Lehmann's bounds on four ¹Σ⁺ levels of Li₂He₂⁸⁺ (line, R = 1 bohr)

Two electrons move in the continuum around fixed nuclei: Li(1), He(1), Li(2) and He(2) lie on a line in that order, with spacing R, where R = 1. In atomic units Ĥ = h₁ + h₂ + 1/r₁₂, with h = −∇²/2 − 3/r_Li(1) − 2/r_He(1) − 3/r_Li(2) − 2/r_He(2). Energies omit the nuclear repulsion, 3·6/1 + 4/2 + 9/2 + 6/3 = 26.5. The point group is C∞v, of whose rotations about the z axis only multiples of 45° are used to sort the states. In the sector ¹Σ⁺ (totally symmetric), the levels are E₀ ≤ E₁ ≤ …, with each multiplet counted once. Enclose the lowest few together.

Energy bounds are rounded outwards (lower ones and ρ down, upper ones up), and certified gaps are rounded up. Heights above E₀ and their percentages come from the printed bounds.

The states of h below −3.34 are counted by the eigenvalues above 1 of its Birman–Schwinger kernel. Expanding that in 1540 Sturmians, with a bound on the rest, shows that eigenvalue number 16 is at most 0.957, so there are only 15: 7×σ + 3×π + δ. Gaussian orbitals |i⟩ approximate those, and 3×π + 5×σ + δ more allow for correlation. Bounds on their residuals prove h ≥ Σ eᵢ|i⟩⟨i| − 3.34(1 − P), where P projects on all 28. These are the main ones used below, with their radius about the centre of charge, their mean inverse distance from each kind of centre (which shows where they sit) and their e:

orbital | √⟨r²⟩ | ⟨1/r_Li(1)⟩ | ⟨1/r_He(1)⟩ | ⟨1/r_Li(2)⟩ | ⟨1/r_He(2)⟩ | e
1σ | 0.793 | 0.62 | 1.27 | 2.71 | 0.92 | −10.168
2σ | 1.25 | 2.33 | 1.38 | 0.90 | 0.48 | −9.032
3σ | 1.21 | 1.46 | 1.64 | 1.02 | 0.89 | −7.313
4σ | 1.56 | 0.62 | 0.88 | 1.30 | 1.88 | −6.061

Without repulsion a configuration has its bare energy, the sum of its e. A state with an electron outside P is only known to lie above −10.168 − 3.34 = −13.508, a ceiling on every bound from these orbitals. Bazley's projection restores part of the repulsion: by Cauchy–Schwarz, 1/r₁₂ is at least the operator that is (Q r₁₂ Q)⁻¹ on a set Q of configurations and 0 elsewhere, so that replacement lowers every level.

Alone in Q, a configuration is lifted by 1/⟨r₁₂⟩, which is less than its true ⟨1/r₁₂⟩, while the others stay at their bare energies. The lowest few are:

sector | configuration | bare | ⟨r₁₂⟩ | bare + 1/⟨r₁₂⟩ | ⟨1/r₁₂⟩
¹Σ⁺ | (1σ)² | −10.168 − 10.168 = −20.336 | 0.8469 | −19.16 | 1.67
¹Σ⁺ | 1σ 2σ | −10.168 − 9.032 = −19.200 | 1.434 | −18.50 | 1.03
¹Σ⁺ | (2σ)² | −9.032 − 9.032 = −18.064 | 1.061 | −17.12 | 1.45
¹Σ⁺ | 1σ 3σ | −10.168 − 7.313 = −17.481 | 1.273 | −16.70 | 1.17
¹Σ⁺ | 2σ 3σ | −9.032 − 7.313 = −16.345 | 1.163 | −15.49 | 1.40
¹Σ⁺ | 1σ 4σ | −10.168 − 6.061 = −16.229 | 1.331 | −15.48 | 1.14
¹Σ⁺ | 2σ 4σ | −9.032 − 6.061 = −15.093 | 2.163 | −14.63 | 0.759

That projection supplies a ρ ≤ Eₙ. Take the lowest n Ritz functions ψ of K correlated Gaussians, with upper bounds λ and residuals r = (Ĥ − λ)ψ. If their matrix of (Ĥ − x)(Ĥ − ρ) has k negative eigenvalues, then at least k levels lie between x and ρ, so Eₙ₋ₖ > x. That is Lehmann's bound. Even with half its kinetic energy, h is certified to stay above −16.9. So with T the electrons' kinetic energy and any s > 0, Ĥ + c ≥ (T + s)/2 for c = 33.8 + s/2. Dividing the product by Ĥ + c gives a weighted bound, in which (ρ + c)μ takes the place of ‖r‖² when x is near λ, for a certified μ ≥ 2⟨r|(T + s)⁻¹|r⟩. For comparison, "one by one" estimates the gap from applying that to single functions from the top down, each taking as its ρ the better of the result for the level above and Bazley's bound on it.

¹Σ⁺ has 12·13/2 (σ⊗σ) + 6·7/2 (π⊗π) + 2·3/2 (δ⊗δ) = 102 configurations. With Q made from the lowest orbitals:

orbitals | size of Q | E₀ ≥ | E₁ ≥ | E₂ ≥ | E₃ ≥ | E₄ ≥
1 | 1 | −19.200 | −19.156 | −18.064 | −17.481 | −16.345
2 | 3 | −19.143 | −18.376 | −17.481 | −16.996 | −16.345
3 | 6 | −19.123 | −18.339 | −16.949 | −16.541 | −16.229
4 | 10 | −19.100 | −18.297 | −16.933 | −16.531 | −15.485
8 | 13 | −19.091 | −18.292 | −16.924 | −16.529 | −15.485
15 | 35 | −19.075 | −18.281 | −16.893 | −16.471 | −15.472
21 | 61 | −19.044 | −18.243 | −16.863 | −16.437 | −15.429
28 | 102 | −19.025 | −18.227 | −16.825 | −16.410 | −15.411

Take n = 4, ρ = −15.411, s = 10 and c = 38.8. In brackets is each Ritz value's gap to its weighted lower bound, with both rounded outwards:

K | λ₀ | λ₁ | λ₂ | λ₃ | seconds
8 | −18.615 (17.700) | −17.787 (13.549) | −15.750 (6.258) | −15.559 (6.385) | 0.1
16 | −18.810 (5.761) | −17.962 (4.339) | −16.461 (4.021) | −16.050 (4.092) | 0.3
32 | −18.917 (0.685) | −18.088 (1.071) | −16.662 (2.322) | −16.250 (2.608) | 0.6
64 | −18.952 (0.129) | −18.129 (0.200) | −16.726 (0.573) | −16.304 (0.832) | 1.6
128 | −18.959 (0.020) | −18.138 (0.031) | −16.740 (0.093) | −16.319 (0.158) | 6.0
256 | −18.9606 (0.0024) | −18.1402 (0.0038) | −16.742 (0.012) | −16.322 (0.019) | 27

At K = 256, the certified gaps compare with the estimates from the matrix's diagonal alone:

level | ‖r‖²/(ρ − λ) | unweighted gap | μ(ρ + c)/(ρ − λ) | weighted gap | one by one
E₀ | 2.34/3.5496 ≈ 0.66 | 0.78 | 0.000357·23.389/3.5496 ≈ 0.0024 | 0.0024 | 0.0091
E₁ | 2.76/2.7292 ≈ 1.0 | 1.1 | 0.000423·23.389/2.7292 ≈ 0.0036 | 0.0038 | 0.0068
E₂ | 2.30/1.331 ≈ 1.7 | 2.3 | 0.000638·23.389/1.331 ≈ 0.011 | 0.012 | 0.036
E₃ | 2.53/0.911 ≈ 2.8 | 2.1 | 0.000723·23.389/0.911 ≈ 0.019 | 0.019 | 0.019

level | leading configurations (uncertified) | best enclosure | height above E₀
E₀ | (1σ)² 76%, 1σ 2σ 20% | [−18.9630, −18.9606] | —
E₁ | 1σ 2σ 72%, (1σ)² 20% | [−18.1440, −18.1402] | [0.8166, 0.8228] (±0.38%)
E₂ | (2σ)² 87% | [−16.754, −16.742] | [2.2066, 2.2210] (±0.33%)
E₃ | 1σ 3σ 90% | [−16.341, −16.322] | [2.6196, 2.6410] (±0.41%)